Ground-state phase diagram of the hard-core lattice gas on the centred rectangular lattice

The infinite centred rectangular lattice consists of the integer points (x, y) with x + y even, with metric R² = x² + 2y². Each site has an occupation n = 0 or 1, and H = Σ V nᵢnⱼ − Σ μ nᵢ, counting each pair once, with couplings labelled by symmetry class. No two particles may form a pair of class 1, 2, 3, 4, 5 or 6.

class | R² | example | pairs per site
1 | 3 | (0,0) to (1,1) | 2
2 | 4 | (0,0) to (2,0) | 1
3 | 8 | (0,0) to (0,2) | 1
4 | 11 | (0,0) to (3,1) | 2
5 | 12 | (0,0) to (2,2) | 2
6 | 16 | (0,0) to (4,0) | 1
7 | 19 | (0,0) to (1,3) | 2
9 | 27 | (0,0) to (3,3) | 2

Bound the ground-state energy per site, E₀, for all real V₇, V₉ and μ.

With spatial averages θ = ⟨n⟩ and P = ⟨nᵢnⱼ⟩, the energy per site is E = −μθ + 2V₇P₇ + 2V₉P₉. An inequality that holds in every state of a small cluster can be averaged over all the cluster's symmetry images. That makes it a linear constraint on these moments in any configuration, periodic or not. Below, a, b, c, … are the values on a cluster's sites, in order, and brackets give the classes of their pairs.

On the 4-site cluster a (−2,0), b (0,0), c (2,0), d (1,3) [ab, ac, bc excluded; bd, cd in class 7; ad in 9], the integer N = a+b+c−d has ⟨N⟩ = 2θ and ⟨N²⟩ = 4θ − 4P₇ − 2P₉, so N(N−1) ≥ 0 gives L₁ = θ − 2P₇ − P₉ ≥ 0.
On the 10-site cluster a (1,−1), b (−2,0), c (0,0), d (2,0), e (−1,1), f (1,1), g (3,1), k (−2,2), l (0,2), m (2,2), add these lines, whose means follow the arrows:
  k − (a + b + c + d + e + f + g + l + m) → −8θ
  al + am → 2P₇
  −ak → −P₉
  bm − dk → 0, in a further class 8, with R² = 24
  bg − gk → 0, in a further class 9′, with R² = 27
Over 18 allowed states the least sum is −1, so L₂ = 1 − 8θ + 2P₇ − P₉ ≥ 0.

These, with the obvious P₇ ≥ 0 and P₉ ≥ 0, enclose a polytope with 4 vertices. As E is linear, its least value at a vertex bounds E₀ from below.

vertex | k with Lₖ = 0 | θ | P₇ | P₉ | E
I | 1 | 0 | 0 | 0 | 0
II | 1, 2 | 1/7 | 1/14 | 0 | (V₇ − μ)/7
III | 2 | 1/8 | 0 | 0 | −μ/8
IV | 1, 2 | 1/9 | 0 | 1/9 | (2V₉ − μ)/9

Periodic structures realize these:
I: the empty lattice.
II: particles only where x + 2y ≡ 0 mod 7 (7-site cell).
III: particles only where x + 2y ≡ 0 mod 8 (8-site cell).
IV: particles only at (0,0), with periods (3,3), (3,−3) (9-site cell).

As all 4 are realized, the bound is always exact. A realized vertex is a ground state wherever no adjacent vertex (in brackets) is lower:
I: V₇ ≥ μ (II), μ ≤ 0 (III), 2V₉ ≥ μ (IV).
II: μ ≥ V₇ (I), μ ≥ 8V₇ (III), 14V₉ + 2μ ≥ 9V₇ (IV).
III: μ ≥ 0 (I), 8V₇ ≥ μ (II), 16V₉ + μ ≥ 0 (IV).
IV: μ ≥ 2V₉ (I), 9V₇ ≥ 14V₉ + 2μ (II), 16V₉ + μ ≤ 0 (III).

The last table starts from the box in which each moment has its own range, and admits the Lₖ by cluster size. It counts the region's vertices and those that a structure realizes. The searches whose results were kept took 0.1 s, with candidate clusters and inequalities already listed.

inequalities | vertices | realized | relative volume
none | 8 | 1 | 6050
up to 4 sites | 4 | 1 | 504
up to 10 sites | 4 | 4 | 1.00